The 3dπ level of BHe⁶⁺ at R = 0.8 bohr

An electron in ℝ³ has H = −½Δ − 5/r_A − 2/r_B in atomic units, with A and B fixed 0.8 apart. In ξ = (r_A+r_B)/0.8 and η = (r_B−r_A)/0.8, 3dπ has axial angular momentum m = 1, no node in ξ and one node in η. We enclose the 3dπ eigenvalue E.

Bounds are rounded outwards (lower ones down, upper ones up). Gaps and percentages come from the printed numbers, unless stated otherwise.

At R = 0 the level is the 3d state of charge 7, at −49/18. 2pπ and 3dπ never cross, so at large R they end at −25/8 (n = 2 on A) and −25/18 (n = 3 on A), 3dπ with parabolic numbers n₁ = 0, n₂ = 1. The united-atom series −49/18 − (14/81)R² estimates −2.833, without proof.

With E = −(25/8)p², 2r_Ar_B(H−E) splits into
X = −∂(ξ²−1)∂ + 1/(ξ²−1) + p²(ξ²−1) − 5.6ξ on ξ > 1 and Y = −∂(1−η²)∂ + 1/(1−η²) + p²(1−η²) − 2.4η on |η| < 1.
Let α be X's lowest eigenvalue, and β Y's second. Both grow with p, and they cancel at the p of 3dπ. So any p and λ with α ≥ λ ≥ −β prove E ≥ −(25/8)p², and the reverse inequalities prove the reverse.

For a lower bound take p = 0.945 and λ = −6.58, and put ν = 5.6/2p = 80/27 and x = 1.89(ξ−1). Expand in Laguerre functions, f = √x e^(−x/2) Σ cₖLₖ⁽¹⁾(x), whose squared norms go as the binomials C(k+1,1). X is the diagonal 3.78(k+1) − ν(ν−1) − 5.6, plus D†D with D = x d/dx + x/2 − 53/27, minus 0.945/(x+3.78). D†D is a sum of squares that link neighbouring k. The last term is −1/4 plus more squares, since f²x/(x+3.78) is the minimum of (f−d)² + xd²/3.78 over a second series d with coefficients dₖ. Dropping the squares that reach k ≥ 2 can only lower X + 6.58. It leaves a diagonal tail ≥ 6.25 and this form, exact in the proof and rounded here:
−1.306c₀² + 4.948c₁² + (1.463c₀ + 2c₁)² + 0.25(c₀ − d₀)² + 0.5(c₁ − d₁)² + 0.1323(d₀ − d₁)².
Gaussian elimination, here and below on the exact form, gives the pivots 0.382 (d₀), 0.921 (c₀), 0.578 (d₁), 0.0604 (c₁). Each negative one counts an eigenvalue under λ, and with no negative pivot, α ≥ −6.58.

On series Σ (2l+1)uₗPₗ⁽¹⁾(η) of associated Legendre functions, Y − 6.58 has the form Σ C(l+1,2)[(2l+1)(l²+l−8.98)uₗ² + 2.4(l+2)(uₗ−uₗ₊₁)² + 0.893025(l+2)(l+3)(uₗ−uₗ₊₂)²/(2l+3)]. Dropping the squares that reach l ≥ 6 leaves a tail ≥ 33.02 and this symmetric 5×5 band matrix:
l | diagonal | to l+1 | to l+2 | pivot
1 | −11.60 | −7.2 | −2.143 | −11.6
2 | −1.046 | −28.8 | −7.655 | 3.42
3 | 247.6 | −72 | −17.86 | 27.7
4 | 1215 | −144 | – | 556
5 | 3630 | – | – | 3524
With one negative pivot, β ≥ 6.58 and E ≥ −(25/8)(0.945)² ≥ −2.791.

For an upper bound keep every square, but set the coefficients with k ≥ 2 or l ≥ 6 to zero, which can only raise α and β. At p = 0.94, λ = −6.6 and ν = 140/47, X + 6.6 gives
−1.384c₀² + 4.752c₁² + (1.479c₀ + 2c₁)² + 2(0.4787c₁)² + 0.25(c₀ − d₀)² + 0.5(c₁ − d₁)² + 0.1330(d₀ − d₁)² + 0.3989d₁²,
which is about −0.59 at (d₀, c₀, d₁, c₁) = (6, 9, −1, −3), so α < −6.6. Y − 6.6 gives Σ C(l+1,2)[(2l+1)(l²+l−9)uₗ² + 2.4(l+2)(uₗ−uₗ₊₁)² + 0.8836(l+2)(l+3)(uₗ−uₗ₊₂)²/(2l+3)]:
l | diagonal | to l+1 | to l+2 | pivot
1 | −11.68 | −7.2 | −2.121 | −11.7
2 | −1.426 | −28.8 | −7.574 | 3.01
3 | 246.6 | −72 | −17.67 | −3.94
4 | 1247 | −144 | – | 6281
5 | 3936 | – | – | 3977
With 2 negative pivots, β < 6.6 and E < −2.761.

Keeping N Laguerre and L Legendre terms, and tuning p, gives these bounds on E. The spreads are the distances between the two bounds on α, and on β, at the true p.
N | L | α spread | β spread | lower | upper | gap/(−E) | time
0 | 0 | – | – | −4.91 | none | – | 5 ms
2 | 3 | 0.04 | 0.5 | −3.00 | −2.76 | 8.6% | 8 ms
2 | 5 | 0.04 | 0.0004 | −2.786 | −2.771 | 0.54% | 9 ms
3 | 5 | 0.0004 | 0.0004 | −2.77775 | −2.77746 | 0.010% | 7 ms
4 | 7 | 2×10⁻⁵ | 3×10⁻⁸ | −2.7775385 | −2.7775307 | 0.00028% | 8 ms
5 | 7 | 2×10⁻⁶ | 3×10⁻⁸ | −2.77753475 | −2.77753401 | 2.7×10⁻⁵% | 8 ms
6 | 7 | 3×10⁻⁷ | 3×10⁻⁸ | −2.77753442 | −2.77753431 | 4.0×10⁻⁶% | 8 ms
The first row, with no squares, solves 4p + 2.8/p − 7.84/p² = 2.25. With long cuts but one whole group of squares omitted, the bound is −3.97 without 2.4(1−η) (43% too low), −3.19 without D†D (15% too low), −3.00 without p²(1−η²) (8.0% too low) and −2.817 without the differences of the dₖ (1.4% too low). The estimate −2.833 was 2.0% too low.

Uncertified, the eigenfunctions of X and Y for 3dπ have ⟨ξ⟩ = 2.824, ⟨ξ²⟩ = 9.182, ⟨η⟩ = −0.059 and ⟨η²⟩ = 0.406. So ⟨1/r_A⟩ = (5/2)(2.824 − 0.059)/(9.182 − 0.406) = 0.788, ⟨1/r_B⟩ = (5/2)(2.824 + 0.059)/(9.182 − 0.406) = 0.821. Their unrounded values give ⟨−½Δ⟩ = 2.80 and, by the virial theorem, dE/dR = −0.030.

Going through the united atom's n = 3 shell, cuts that reach a gap of 0.01% before rounding give:
level | ξ, η nodes | p | N | L | E
3sσ | 2, 0 | 0.84 | 5 | 5 | [−2.2044, −2.2041]
3pσ | 1, 1 | 0.96 | 3 | 6 | [−2.8852, −2.8849]
3pπ | 1, 0 | 0.88 | 4 | 5 | [−2.4051, −2.4049]
3dσ | 0, 2 | 0.98 | 3 | 6 | [−3.0258, −3.0254]
3dπ | 0, 1 | 0.94 | 3 | 5 | [−2.7778, −2.7774]
3dδ | 0, 0 | 0.90 | 3 | 4 | [−2.5572, −2.5570]
This proves 3dσ < 3pσ < 3dπ < 3dδ < 3pπ < 3sσ.